Two electrons in an elliptic quantum dot

Two electrons in a trap with frequencies 1 and 3 have the relative Hamiltonian H = p² + ¼[x² + 9y²] + λ/r on ℝ², in oscillator units, with λ = 4. E₁ ≤ E₂ ≤ … are its triplet levels that are even in x and odd in y.

Bounds, including ρ, are rounded outwards (lower ones down, upper ones up). Gaps come from the printed numbers.

At λ = 0, the levels (i + ½) + 3(j + ½), with i even and j odd, begin with 5 at (0, 1), 7 at (2, 1), 9 at (4, 1), 11 at (0, 3), 11 at (6, 1) and 13 at (2, 3). The tangent 4/r ≥ 6/2.07 − 2r²/2.07³ takes 0.90194 off each squared trap frequency, leaving modes 0.3131 and 2.8457. So E₁ ≥ 7.323 from 2.8986 + 0.5 × 0.3131 + 1.5 × 2.8457 and E₂ ≥ 7.949 from 2.8986 + 2.5 × 0.3131 + 1.5 × 2.8457.

Trial functions are rᵏ sin lθ exp(−0.425r²), with θ the angle from the x axis and |l| ≤ k ≤ D. H sends rᵏ to (l² − k²)rᵏ⁻² + λrᵏ⁻¹ + (1.7k + 1.7)rᵏ + (1.5275 − 2 cos²θ)rᵏ⁺², and between l = 1, 3 and 5, cos²θ has diagonal 1/4, 1/2, 1/2 and couplings 1/4 and 1/4.

Levels rise with λ, and if Eₙ₊₁ ≥ ρ, a state with mean η < ρ and variance σ² proves Eₙ ≥ η − σ²/(ρ − η). So start from E₆ ≥ 13, and raise λ while the Ritz value of E₅ (D = 28) stays under that.
λ | Ritz values just below η | η − σ²/(ρ − η) | from here on
2.8 | 7.20, 8.57, 10.26, 12.09 | 12.9397 − (2.2×10⁻⁶)/(13 − 12.9397) | E₅ ≥ 12.939
4 | 7.93, 9.26, 10.81 | 12.5542 − (3.3×10⁻⁵)/(12.939 − 12.5542) | E₄ ≥ 12.554

At λ = 4, take ρ = 12.554. On the lowest three Ritz vectors, each negative eigenvalue μ of H − ρ against (H − ρ)² gives one of Lehmann's lower bounds ρ + 1/μ, from E₃ down. E₁'s gap is relative to its Coulomb shift 2.93.
D | functions | E₃ | E₂ | E₁ | σ² for E₁ | gap | time
4 | 6 | [8.92, 13.55] | [7.24, 10.73] | ≤ 8.302 | 1.3 | – | 7 ms
6 | 12 | [9.62, 12.13] | [7.99, 9.75] | [−1.39, 8.04] | 0.69 | 322% | 9 ms
8 | 20 | [9.77, 11.37] | [8.18, 9.42] | [7.47, 7.96] | 0.25 | 17% | 10 ms
12 | 42 | [10.42, 10.88] | [9.211, 9.266] | [7.9298, 7.9330] | 0.012 | 0.11% | 20 ms
16 | 72 | [10.773, 10.812] | [9.2556, 9.2574] | [7.932240, 7.932301] | 0.00028 | 0.0021% | 40 ms
24 | 156 | [10.808206, 10.808245] | [9.25709587, 9.25709655] | [7.932290423, 7.932290437] | 5.9×10⁻⁸ | 4.8×10⁻⁷% | 0.10 s
For E₁ alone, ρ = 7.949 would have served too. E₁'s trial state has weights 0.5097, 0.3754, 0.0956, 0.0166, 0.0024, 0.0003 in l = 1, 3, 5, 7, 9, 11, and under 0.0001 in each other l.